Using the spin of an open shell in a 2-RDM bound: 9 electrons in 6 orbitals of the radical cation of chlorine peroxide

Cl₂O₂⁺, the radical cation of chlorine peroxide (SMILES ClOOCl, with its heavy atoms numbered from the left). Bond lengths in Å: O2–O3 1.37; O3–Cl4 1.66. We keep 9 electrons in 6 delocalized ROHF/6-31G orbitals of the doublet, named by their main parts, and freeze the other 40. Filled in the mean field: 1 = σ(O3–Cl4), 2 = π(O2–O3), 3 = p(Cl1) − p(Cl4), 4 = π(O2–O3) − p(Cl1) − p(Cl4). Half filled: 5 = π*(O2–O3). Empty: 6 = σ*(O3–Cl4).

H = Σ h_pq E_pq + ½ Σ (pq|rs)(E_pq E_rs − δ_qr E_ps), where E_pq = a_p†a_q + b_p†b_q, and a and b annihilate up and down electrons. Our bounds are for this finite model, defined by these rounded integrals, with h_pq = h_qp, (pq|rs) = (qp|rs) = (rs|pq) and all others zero. Repulsion integrals under 5 were replaced by their mean field. All energies are in millihartree.
h11 = −4649, h22 = −3884, h33 = −3006, h44 = −2910, h55 = −3653, h66 = −3338, h16 = −415, h23 = 164, h24 = −278, h25 = 260, h34 = −149, h35 = −363, h45 = 161
(11|11) = 772, (11|22) = 463, (11|33) = 306, (11|44) = 298, (11|55) = 469, (11|66) = 556, (22|22) = 509, (22|33) = 286, (22|44) = 280, (22|55) = 518, (22|66) = 347, (33|33) = 323, (33|44) = 324, (33|55) = 290, (33|66) = 305, (44|44) = 327, (44|55) = 285, (44|66) = 303, (55|55) = 535, (55|66) = 354, (66|66) = 518
(12|12) = 29, (13|13) = 11, (14|14) = 5, (15|15) = 25, (16|16) = 150, (23|23) = 51, (24|24) = 39, (25|25) = 185, (26|26) = 9, (34|34) = 164, (35|35) = 47, (36|36) = 12, (45|45) = 56, (46|46) = 13, (56|56) = 11
(11|16) = 151, (11|23) = −90, (11|24) = 59, (11|25) = −143, (11|34) = 75, (11|35) = 71, (11|45) = −84, (22|16) = 103, (22|24) = 87, (22|35) = 95, (33|16) = −10, (33|24) = −13, (33|35) = −14, (44|16) = −13, (44|24) = −15, (44|35) = −18, (55|16) = 110, (55|24) = 90, (55|35) = 99, (66|16) = 21, (66|23) = −78, (66|24) = 17, (66|25) = −80, (66|34) = 119, (66|35) = 20, (66|45) = −80
(12|13) = −15, (12|15) = −25, (12|26) = 10, (12|46) = 10, (12|56) = −16, (13|15) = 11, (13|36) = −6, (13|46) = −10, (13|56) = 9, (14|15) = −7, (14|26) = 6, (14|36) = −7, (14|46) = −5, (15|26) = −12, (15|46) = −5, (15|56) = 14, (16|23) = −7, (16|24) = 45, (16|25) = −71, (16|34) = −54, (16|35) = 49, (16|45) = −6, (23|25) = 71, (23|34) = −59, (23|45) = 52, (24|35) = 42, (25|34) = 8, (25|45) = 70, (26|36) = −6, (26|56) = −7, (34|45) = −65, (36|46) = 10, (46|56) = −7

How cheaply can we narrow the window on the energy E of the lowest doublet, and how much comes from its spin alone? The variational 2-RDM (two-electron reduced density matrix) lower bound, or bootstrap, is a semidefinite program. Its unknowns are the one- and two-body moments (expectation values), and it minimizes ⟨H⟩ under conditions that the true state meets. The moments that it finds, the minimizer, need not be those of any state. They can be taken real, and averaged over spin rotations and the changes of orbitals' signs that leave H unchanged. For an open shell, averaging over rotations makes the program smaller but the bound weaker. We start with the sum rules ⟨N⟩ = 9, ⟨E_pq N⟩ = 9⟨E_pq⟩ and ⟨S²⟩ = ¾, and with ⟨O†O⟩ ≥ 0 for every O that removes two electrons (the P condition), adds two (Q) or moves one (G). Our plan from the start is to take the state with Sz = S in place of the average over rotations. In the first step we compare that with some cheap conditions, and then we set a target for the gap. At each later step we try further conditions, going on to larger ones, up to a limit, if none gains much. We shortlist them by their results, and from that list keep the cheapest that meets the target, or else the cheapest that gains at least three quarters as much as the best.

For orbital 1, say, α1 = a1†a1, β1 = b1†b1, α1′ = 1 − α1, n1 = E11, m1 = 2 − n1, q1 = n1 − 1, S1 is its spin, and z1, s1 and d1 project on zero, single and double occupation. A configuration lists the number of electrons in each orbital. The upper bound comes from a trial state, here the lowest doublet eigenvector, at −20604.704. Its main configurations, with their weights rounded down, are 222210 97.4%, 022212 0.66%, 112221 0.54%, 121221 0.48%, 222120 0.30%, 221220 0.21%. Numbers are computed in floating point unless they are called proved. Proved bounds are rounded outwards. Unproved energies and gains can be off by 1 in their last digit, as we round them so that they add up. Working uses the printed numbers, an expectation value given without working uses the unrounded moments, and a 0 may be a small number rounded.

Step 1. P, Q and G give −20606.169, which leaves a gap of 1.465. We show a few of the moments, rounded, in units of 10⁻⁴. We mostly pick ones that differ a lot from the trial state's, or that a test below depends on.
moment | meaning | trial state | minimizer
n6 | electrons in σ*(O3–Cl4) | 287 | 324
m1n6 | holes in σ(O3–Cl4) times electrons in σ*(O3–Cl4) | 387 | 439
S1·S5 | spin correlation of σ(O3–Cl4) and π*(O2–O3) | 2 | 21
S5·S6 | spin correlation of π*(O2–O3) and σ*(O3–Cl4) | −7 | −24
E61 | an electron from σ(O3–Cl4) to σ*(O3–Cl4) | −338 | −354
E61² | a pair from σ(O3–Cl4) to σ*(O3–Cl4) | −1621 | −1669
E51E12 | electrons from σ(O3–Cl4) to π*(O2–O3) and from π(O2–O3) to σ(O3–Cl4) | −28 | −49
Against the trial state, the minimizer changes the terms of H that move no electrons by +2.69. Among the others, it saves most on moving an electron from σ(O3–Cl4) to σ*(O3–Cl4) (−1.51), then a pair from σ(O3–Cl4) to σ*(O3–Cl4) (−0.72), then two electrons from σ(O3–Cl4) and π(O2–O3) to π*(O2–O3) and σ*(O3–Cl4) (−0.56).

To find the numbered tests, we scan thousands of simple inequalities and equations at the minimizer, and pick a few that it breaks, favouring short ones with a large estimated gain.

Erdahl's T2 condition is ⟨O†O + OO†⟩ ≥ 0 for any sum O of products of a creator followed by two annihilators. The three-body terms cancel.
(1) This tests the amplitude for moving an electron from π(O2–O3) to π*(O2–O3) with the T2 operators u = E21a6, v = E26a1 and w = E51a6, writing (u,v) for ⟨u†v + vu†⟩.
(u,u) = ⟨m1 − ½ m1m2 − ½ m1n6 + ½ m2n6 − 2 S1·S2⟩ = 272 − ½(60) − ½(439) + ½(75) − 2(−16) = 92
(v,v) = ⟨m1 − ½ m1m2 − ½ m1n6 + ½ m2n6 − 2 S2·S6⟩ = 272 − ½(60) − ½(439) + ½(75) − 2(11) = 38
(w,w) = ⟨½ m1 + ½ n6 + ½ m1q5 − ½ m1n6 − ½ q5n6 − 2 S1·S5⟩ = ½(272) + ½(324) + ½(117) − ½(439) − ½(143) − 2(21) = 23.5
(u,v) = ⟨−½ m1 + ¼ m1m2 + ¼ m1n6 − ¼ m2n6 + S1·S2 − S1·S6 + S2·S6⟩ = −½(272) + ¼(60) + ¼(439) − ¼(75) + (−16) − (−79) + 11 = 44
(u,w) = ⟨−½ E52n6 + E51E12⟩ = −½(−3) + (−49) = −47.5
(v,w) = ⟨−½ E51E12 − ½ E62E56⟩ = −½(−49) − ½(24) = 12.5
For O = u − v + w, (O,O) = 92 + 38 + 23.5 − 2(44) + 2(−47.5) − 2(12.5) = −54.5, which is impossible. The trial state gives 61. Mixing in 54.5/115.5 ≈ 47% of the trial state would repair it, so alone it can close at most that much of the gap.

T1 is like T2, but for products of three annihilators. T2′ extends T2 by letting each of its two squares add its own single annihilators, on any of the same orbitals, to O. Braces limit O to some orbitals. Three sets in braces give the orbitals for each of O's three factors. Doublet or quartet limits O to that spin. We can ask that a few orbitals have a positive reduced density matrix, with only the electron numbers and spins that the other orbitals can complete. Its higher moments are new unknowns, shared with any other condition on those orbitals.
A condition's cost is its number of Lagrange multipliers: one for an equation or inequality, and r(r + 1)/2 for each spin block with r rows, which makes 2034 for P, Q and G. Its least eigenvalue is that of its matrix at the current minimizer, in the moments' units, with a row for each distinct product of operators. Its gain is the rise in the bound when we add it and solve again. A density matrix has a row for each allowed state. Higher moments are chosen to make the least eigenvalue as large as possible, even where kept conditions share them.
Instead of averaging over rotations, we can take the member |ψ⟩ of the multiplet with Sz = S. Its up and down moments are then separate unknowns, the sum rules say that N↑ − 5, N↓ − 4 and S₊ = Σ a_p†b_p annihilate it, and each block has one change in Sz instead of one spin.
To search for good orbitals for a type of condition, we estimate the gains of many choices, solve with up to three of the most promising, and list the best. Other candidates may just take the orbitals of a numbered test. In all we solve with 10 conditions, and list 7.
condition | cost | least eigenvalue | gain
(1) alone | 1 | – | 0.047
quartet T1 | 210 | 6.4 | 0.000
T2 on {1,2,6}†{1,5}{5,6} | 276 | −20 | 0.213
density matrix of {1,2,5,6} | 297 | −3.2 | 0.780
T2′ on {1,5,6} | 606 | −19 | 0.167
T1 on {1,6}{1,3,4,6}{2,3,4,5,6} | 1008 | −9.9 | 0.101
P, Q and G for Sz = S | 5772 | – | 0.947
Taking Sz = S gains most in this table, but we put a low cap on the others' cost. Adding all of T1 instead would gain 0.215 at a cost of 2695. As planned, we take Sz = S from now on, and the gap falls to 0.518. We set a target of 0.04.

Step 2. The unit is now 10⁻⁵.
moment | meaning | trial state | minimizer
s5 | π*(O2–O3) singly occupied | 98405 | 98214
z1 | σ(O3–Cl4) empty | 682 | 723
α3 − β3 | spin density of orbital 3 | 705 | 778
α5 − β5 | spin density of π*(O2–O3) | 98340 | 98104
E61² | a pair from σ(O3–Cl4) to σ*(O3–Cl4) | −16205 | −16644

(2) In a doublet, the spins of σ(O3–Cl4) and σ*(O3–Cl4) are correlated equally along every axis, since 3 S1z S6z − S1·S6 has spin 2, which can't couple ½ to ½.
⟨3 S1z S6z − S1·S6⟩ = ⟨−½ α1′α6 + ½ β1′α6 + ½ α1′β6 + a1†b6†b1a6 − ½ β1′β6⟩ = −½(1310) + ½(785) + ½(724) + 532 − ½(1308) = −22.5, which is impossible.

(3) This tests the amplitude for moving an electron from σ(O3–Cl4) to σ*(O3–Cl4) with the T2 operators u = a1†b1b6, v = a2†b2b6 and w = a5†b1b5.
(u,u) = ⟨α1′β1β6 + α1β1′β6′⟩ = ⟨β1′ − α1′β1′ + α1′β6 − β1′β6⟩ = 1314 − 723 + 724 − 1308 = 7
(v,v) = ⟨α2′β2β6 + α2β2′β6′⟩ = ⟨β2′ − α2′β2′ + α2′β6 − β2′β6⟩ = 602 − 7 + 13 − 245 = 363
(w,w) = ⟨β1α5′β5 + β1′α5β5′⟩ = ⟨β5 + β1′α5 − β1′β5 − α5β5⟩ = 1816 + 1274 − 625 − 1761 = 704
(u,v) = ⟨−a1†b2†b1a2⟩ = −71
(u,w) = ⟨−a5†b6†b5a1⟩ = 165
(v,w) = 0
For O = 6u + v − w, (O,O) = 36(7) + 363 + 704 + 12(−71) − 12(165) − 2(0) = −1513, which is impossible. The trial state gives 215.

Spin-resolved P, Q and G count only the part of O|ψ⟩ whose spin equals its Sz = M ≥ 0. With O′ = [S₊, O] and O″ = [S₊, O′], its squared norm is ⟨O†O⟩ − ⟨O′†O′⟩/(2M + 2) + ⟨O″†O″⟩/(2(2M + 2)(2M + 3)). The quadrupole sum rules say that all two-body operators of spin 2 have zero expectation in a doublet.
We solve with 14 conditions, and list 11.
condition | cost | least eigenvalue | gain
(3) alone | 1 | – | 0.068
(3) with any coefficients | 6 | −41 | 0.072
density matrix of {1,5,6} | 100 | – | 0.128
quadrupole sum rules | 120 | – | 0.115
T2′ on {1,2} | 216 | 5.2 | 0.000
density matrices of {1,2,6}, {1,5,6} and {3,4,5} | 300 | – | 0.135
T2 on {1,2,5}†{6}{1,2} | 384 | −37 | 0.073
T2′ on {1,2,5}†{1}{5,6} | 744 | −42 | 0.072
spin-resolved Q | 786 | 0 | 0.000
spin-resolved P | 786 | 24 | 0.000
spin-resolved G | 3294 | −42 | 0.102
We keep the density matrix of {1,5,6}, and the gap falls to 0.390.

Step 3.
moment | meaning | trial state | minimizer
d6 | σ*(O3–Cl4) doubly occupied | 863 | 910
s5 | π*(O2–O3) singly occupied | 98405 | 98212
α4 − β4 | spin density of orbital 4 | 331 | 408
α5 − β5 | spin density of π*(O2–O3) | 98340 | 98130
E61E53 | electrons from σ(O3–Cl4) to σ*(O3–Cl4) and from orbital 3 to π*(O2–O3) | −9739 | −10235

(4) This tests the amplitude for moving two electrons from σ(O3–Cl4) and π*(O2–O3) to orbital 4 and σ*(O3–Cl4) with the T2 operators u = a6†b1b6, v = a5†b4b6, w = a2†b4b6 and x = a4†b1b3.
(u,u) = ⟨β1α6′β6 + β1′α6β6′⟩ = ⟨β6 + β1′α6 − β1′β6 − α6β6⟩ = 1457 + 764 − 1279 − 910 = 32
(v,v) = ⟨β4α5′β6 + β4′α5β6′⟩ = ⟨β6 + β4′α5 − β4′β6 − α5β6⟩ = 1457 + 485 − 137 − 1434 = 371
(w,w) = ⟨α2′β4β6 + α2β4′β6′⟩ = ⟨β4′ − α2′β4′ + α2′β6 − β4′β6⟩ = 505 − 4 + 11 − 137 = 375
(x,x) = ⟨β1β3α4′ + β1′β3′α4⟩ = ⟨α4′ + β1′β3′ − β1′α4′ − β3′α4′⟩ = 97 + 286 − 4 − 29 = 350
(u,v) = ⟨−a6†b4†b1a5⟩ = −108
(u,w) = ⟨−a6†b4†b1a2⟩ = 67
(u,x) = ⟨−a4†b6†b3a6⟩ = −27
(v,w) = ⟨a5†a2β4′ − a5†a2β6⟩ = 3 − 5 = −2
(v,x) = 0
(w,x) = 0
For O = 18u + 5v − 3w + x, (O,O) = 324(32) + 25(371) + 9(375) + 350 + 180(−108) − 108(67) + 36(−27) − 30(−2) + 10(0) − 6(0) = −4220, which is impossible. The trial state gives 900. So alone it can close at most 4220/5120 ≈ 82% of the gap.

(5) In a doublet, the spins of π*(O2–O3) and σ*(O3–Cl4) are correlated equally along every axis, since S5·S6 − 3 S5z S6z has spin 2, which can't couple ½ to ½.
⟨S5·S6 − 3 S5z S6z⟩ = ⟨−½ α5α6 + ½ β5α6 + ½ α5β6 − a5†b6†b5a6 − ½ β5β6⟩ = −½(1514) + ½(712) + ½(1434) − 46 − ½(562) = −11, which is impossible.

We solve with 25 conditions, and list 12. From a long list like this one we also drop some at random, but never the best of all.
condition | cost | least eigenvalue | gain
(4) alone | 1 | – | 0.009
quadrupole sum rules | 120 | – | 0.048
density matrices of {1,2,6}, {1,3,6} and {3,4,5} | 300 | – | 0.048
density matrices of {1,2,6}, {1,5,6} and {3,4,5} | 300 | – | 0.007
T2 on {2,3,4,5}†{1,6}{1,6} | 440 | −62 | 0.033
spin-resolved Q | 786 | 0 | 0.000
spin-resolved P | 786 | 25 | 0.000
T2′ on {1,6}†{1,6}{2,3} | 1128 | −63 | 0.067
T1 on {1,2,4,5,6} | 2660 | −80 | 0.056
spin-resolved G | 3294 | −15 | 0.039
T2 on {2,3,4,5,6}†{1,6}{1,3,6} | 3320 | −79 | 0.055
T1 on {1,5}{1,2,3,4,6}{2,3,4,5,6} | 4694 | −101 | 0.141
The last addition has cut the gain of the density matrices of {1,2,6}, {1,5,6} and {3,4,5} from 0.135 to 0.007. We keep T1 on {1,5}{1,2,3,4,6}{2,3,4,5,6}, and the gap falls to 0.249.

Step 4.
moment | meaning | trial state | minimizer
m4 | holes in orbital 4 | 496 | 608
s5 | π*(O2–O3) singly occupied | 98405 | 98245
α4 − β4 | spin density of orbital 4 | 331 | 406
α5 − β5 | spin density of π*(O2–O3) | 98340 | 98120
E61E53 | electrons from σ(O3–Cl4) to σ*(O3–Cl4) and from orbital 3 to π*(O2–O3) | −9739 | −10094
Against the trial state, the minimizer changes the terms of H that move no electrons by +1.213. Among the others, it saves most on moving two electrons from σ(O3–Cl4) and orbital 3 to π*(O2–O3) and σ*(O3–Cl4) (−0.348), then an electron from σ(O3–Cl4) to σ*(O3–Cl4) (−0.266), then two electrons from σ(O3–Cl4) and π(O2–O3) to π*(O2–O3) and σ*(O3–Cl4) (−0.218).

(6) In a doublet, the spins of orbital 3 and π*(O2–O3) are correlated equally along every axis, since 3 S3z S5z − S3·S5 has spin 2, which can't couple ½ to ½.
⟨3 S3z S5z − S3·S5⟩ = ⟨−½ α3′α5 + ½ β3′α5 + ½ α3′β5 + a3†b5†b3a5 − ½ β3′β5⟩ = −½(82) + ½(830) + ½(12) + 9 − ½(788) = −5, which is impossible.

We solve with 10 conditions, and list 9.
condition | cost | least eigenvalue | gain
density matrix of {1,2,3} | 100 | – | 0.000
quadrupole sum rules | 120 | – | 0.049
density matrices of {1,2,3}, {1,2,4}, {1,2,5} and {1,2,6} | 400 | – | 0.008
spin-resolved P | 786 | 24 | 0.000
spin-resolved Q | 786 | 0 | 0.000
T2′ on {1,6}†{1,5}{1,2,3,6} | 3180 | −19 | 0.026
spin-resolved G | 3294 | −5.9 | 0.017
all of T1 | 8610 | −39 | 0.052
T2 on {1,3,6}†{1,2,6}{1,3,4,5} | 11628 | −37 | 0.103
We keep T2 on {1,3,6}†{1,2,6}{1,3,4,5}, and the gap falls to 0.146.

Step 5. The unit is now 10⁻⁶.
moment | meaning | trial state | minimizer
m4 | holes in orbital 4 | 4959 | 5842
s5 | π*(O2–O3) singly occupied | 984053 | 982796
α4 − β4 | spin density of orbital 4 | 3309 | 3839
α5 − β5 | spin density of π*(O2–O3) | 983402 | 981831
E61E53 | electrons from σ(O3–Cl4) to σ*(O3–Cl4) and from orbital 3 to π*(O2–O3) | −97392 | −99611

(7) In a doublet, the spins of σ(O3–Cl4) and orbital 4 are correlated equally along every axis, since 3 S1z S4z − S1·S4 has spin 2, which can't couple ½ to ½.
⟨3 S1z S4z − S1·S4⟩ = ⟨½ α1′α4′ − ½ β1′α4′ − ½ α1′β4′ + a1†b4†b1a4 + ½ β1′β4′⟩ = ½(0) − ½(91) − ½(114) + (−2) + ½(140) = −34.5, which is impossible.

We solve with 10 conditions, and list 9.
condition | cost | least eigenvalue | gain
density matrix of {1,2,3} | 100 | – | 0.000
quadrupole sum rules | 120 | – | 0.045
density matrices of {1,2,3}, {1,2,4}, {1,2,5} and {1,2,6} | 400 | – | 0.014
spin-resolved Q | 786 | 0 | 0.000
spin-resolved P | 786 | 334 | 0.000
spin-resolved G | 3294 | −79 | 0.012
all of T1 | 8610 | −203 | 0.022
T2′ on {1,2,5,6} | 9912 | −42 | 0.003
T2 on {1,2,4,6}†{1,2,3,5}{1,4,5,6} | 29816 | −205 | 0.100
The last addition has raised the gain of the density matrices of {1,2,3}, {1,2,4}, {1,2,5} and {1,2,6} from 0.008 to 0.014. We keep T2 on {1,2,4,6}†{1,2,3,5}{1,4,5,6}, and the gap falls to 0.046.

Step 6.
moment | meaning | trial state | minimizer
s5 | π*(O2–O3) singly occupied | 984053 | 983224
α5 − β5 | spin density of π*(O2–O3) | 983402 | 982275
α6 − β6 | spin density of σ*(O3–Cl4) | 986 | 1388
S4·S5 | spin correlation of orbital 4 and π*(O2–O3) | 42 | −134
E61 | an electron from σ(O3–Cl4) to σ*(O3–Cl4) | −33846 | −34141

(8) In a doublet, the spins of σ(O3–Cl4) and π*(O2–O3) are correlated equally along every axis, since 3 S1z S5z − S1·S5 has spin 2, which can't couple ½ to ½.
⟨3 S1z S5z − S1·S5⟩ = ⟨−½ α1′α5 + ½ β1′α5 + ½ α1′β5 + a1†b5†b1a5 − ½ β1′β5⟩ = −½(12617) + ½(12296) + ½(5908) + (−137) − ½(5331) = −9, which is impossible.

condition | cost | least eigenvalue | gain
quadrupole sum rules | 120 | – | 0.017
density matrices of {1,2,3}, {1,2,4}, {1,2,5} and {1,2,6} | 400 | – | 0.006
spin-resolved P | 786 | 278 | 0.000
spin-resolved Q | 786 | 0 | 0.000
spin-resolved G | 3294 | −20 | 0.002
T2′ on {1,2,5,6} | 9912 | −21 | 0.001
We keep the quadrupole sum rules, and the gap falls to 0.029.

That meets the target. All three spin-resolved conditions and the quadrupole sum rules, in place of our additions, would leave 0.375. Leaving out each addition in turn would lose 0.030, 0.001, 0.005, 0.072 and 0.017. So T2 on {1,3,6}†{1,2,6}{1,3,4,5}, the costliest that the target can spare, could now be dropped, which would save 11628 and leave a gap of 0.034. For comparison, P, Q and G for Sz = S would leave 0.256 with all of T1 at a cost of 8610, or 0.000 with all of T2′ at a cost of 109632.

For the conditions that we kept, the Lagrange multipliers write H as a constant plus terms with nonnegative expectation values (a sum-of-squares certificate, too long to print). Rounding them and the trial state, checking in exact arithmetic and rounding the result outwards proves −20604.733 ≤ E ≤ −20604.703.
Evaluating the certificate in the trial state shows where the remaining gap is, rounded so as to add up: 0.008 in Q, 0.004 in G, 0.004 in the density matrix of {1,5,6}, 0.002 in T1 on {1,5}{1,2,3,4,6}{2,3,4,5,6}, 0.001 in T2 on {1,3,6}†{1,2,6}{1,3,4,5} and 0.010 in T2 on {1,2,4,6}†{1,2,3,5}{1,4,5,6}. The other conditions have under 0.001 each.